A trapped electron with 32 nuclei, in a field

An electron spin 1/2 has H = 4000 Sᶻ + Σ A S·I (model values, MHz) with 8 × ¹⁹F (I = 1/2, A = 60), 12 × ³⁹K (I = 3/2, A = 40) and 12 × ¹⁹F (I = 1/2, A = 1). Bound the lowest energy E at M = Sᶻ + Σ Iᶻ = −35/2, −1/2 and 29/2.

Bounds are rounded outwards (lower ones down, upper ones up), and the pieces' minima and the coefficients in Hψ/ψ are rounded down. Gains and percentages come from the printed bounds.

A star of bonds has no sign problem, so by Perron–Frobenius each group's total spin K is maximal in the lowest state, K = (4, 18, 6). Give each a piece A S·K + βSᶻ − μm, with m = Sᶻ + Kᶻ. These sum to H − μM if Σβ = 4000 + 2μ, and then E ≥ μM + the sum of their minima. Their lower Breit–Rabi levels are −A/4 − μm − ½√(A²(K+½)² + 2Aβm + β²), or AK/2 ± β/2 − μm in the stretched states m = ±(K+½). With μ = 0, β = (1805, 2163, 32) gives E ≥ −1026.067 − 1446.521 − 19.080 = −2491.668 at every M.

Barta's bound is E ≥ min Hψ/ψ for any ψ > 0, with the off-diagonal elements made negative. View a group as 2K qubits with n up, and take ψ = Π zⁿ. To the diagonal energy, flip-flops add −Σ|A|z(2K − n)/2 with the electron up, and −Σ|A|n/(2z) with it down.

M = −35/2. The basis state Sᶻ = −1/2, Kᶻ = (4, −15, −6) gives E ≤ −(4000 + 60×4 − 40×15 − 1×6)/2 = −1817. With μ = −24.4 the minima are:
  A = 60, β = 867, at m = 7/2: −15 + 85.4 − ½√(270² + 364140 + 867²) ≥ −474.745
  A = 40, β = 3102.2, at m = −29/2: −10 − 353.8 − ½√(740² − 3598552 + 3102.2²) ≥ −1645.664
  A = 1, β = −18, at m = −13/2 (stretched): 3 + 9 − 158.6 ≥ −146.600
So E ≥ −474.745 − 1645.664 − 146.600 + 427 = −1840.009. With z = (7.59, 2.19, 0.0495), Hψ/ψ is at least:
  electron up, Σn = 10: −1881.697 + 257.7n₁ + 63.8n₂ + 0.524n₃, least at (0, 0, 10): −1876.457
  electron down, Σn = 11: −1517 − 33.953n₁ − 29.133n₂ − 10.602n₃, least at (8, 3, 0): −1876.023
So E ≥ −1876.457 by Barta. Diagonalizing 135 states certifies [−1835.708, −1835.707], with ⟨Kᶻ⟩ ≈ (3.06, −14.07, −6.00).

M = −1/2. The basis state Sᶻ = −1/2, Kᶻ = (4, 2, −6) gives E ≤ −(4000 + 60×4 + 40×2 − 1×6)/2 = −2157. With μ = −19.1 the minima are:
  A = 60, β = 595, at m = 7/2: −15 + 66.85 − ½√(270² + 249900 + 595²) ≥ −359.497
  A = 40, β = 3379.8, at m = 5/2: −10 + 47.75 − ½√(740² + 675960 + 3379.8²) ≥ −1740.354
  A = 1, β = −13, at m = −11/2: −0.25 − 105.05 − ½√(6.5² + 143 + 13²) ≥ −114.711
So E ≥ −359.497 − 1740.354 − 114.711 + 9.55 = −2205.012. With z = (6.3, 6.1, 1), Hψ/ψ is at least:
  electron up, Σn = 27: −4393 + 219n₁ + 142n₂ + n₃, least at (0, 15, 12): −2251
  electron down, Σn = 28: −1517 − 34.762n₁ − 23.279n₂ − n₃, least at (8, 20, 0): −2260.676
So E ≥ −2260.676 by Barta. Diagonalizing 234 states certifies [−2195.301, −2195.300], with ⟨Kᶻ⟩ ≈ (3.51, 2.48, −6.00).

M = 29/2. The basis state Sᶻ = −1/2, Kᶻ = (4, 17, −6) gives E ≤ −(4000 + 60×4 + 40×17 − 1×6)/2 = −2457. With μ = −15.7 the minima are:
  A = 60, β = 1447, at m = 7/2: −15 + 54.95 − ½√(270² + 607740 + 1447²) ≥ −792.884
  A = 40, β = 2531, at m = 35/2: −10 + 274.75 − ½√(740² + 3543400 + 2531²) ≥ −1355.201
  A = 1, β = −9.4, at m = −13/2 (stretched): 3 + 4.7 − 102.05 ≥ −94.350
So E ≥ −792.884 − 1355.201 − 94.350 − 227.65 = −2470.085. With z = (10.91, 16.87, 1), Hψ/ψ is at least:
  electron up, Σn = 42: −13253.8 + 357.3n₁ + 357.4n₂ + n₃, least at (8, 22, 12): −2520.6
  electron down, Σn = 43: −1517 − 32.75n₁ − 21.186n₂ − n₃, least at (8, 35, 0): −2520.51
So E ≥ −2520.6 by Barta. Diagonalizing 185 states certifies [−2464.5452, −2464.5451], with ⟨Kᶻ⟩ ≈ (3.97, 17.03, −6.00).

Each bound's distance from the upper end of E's enclosure, relative to that end's gain below the basis state. The last two bounds optimize a log ψ that is quadratic in the n's:
M | gain | pieces | Barta | quadratic, lower | quadratic, upper
−35/2 | 18.707 | 23% | 218% | −1839.09 (18%) | −1835.654 (0.28%)
−1/2 | 38.3 | 25% | 171% | −2198.07 (7.2%) | −2195.293 (0.018%)
29/2 | 7.5451 | 73% | 743% | −2466.34 (24%) | −2464.5451 (<0.01%)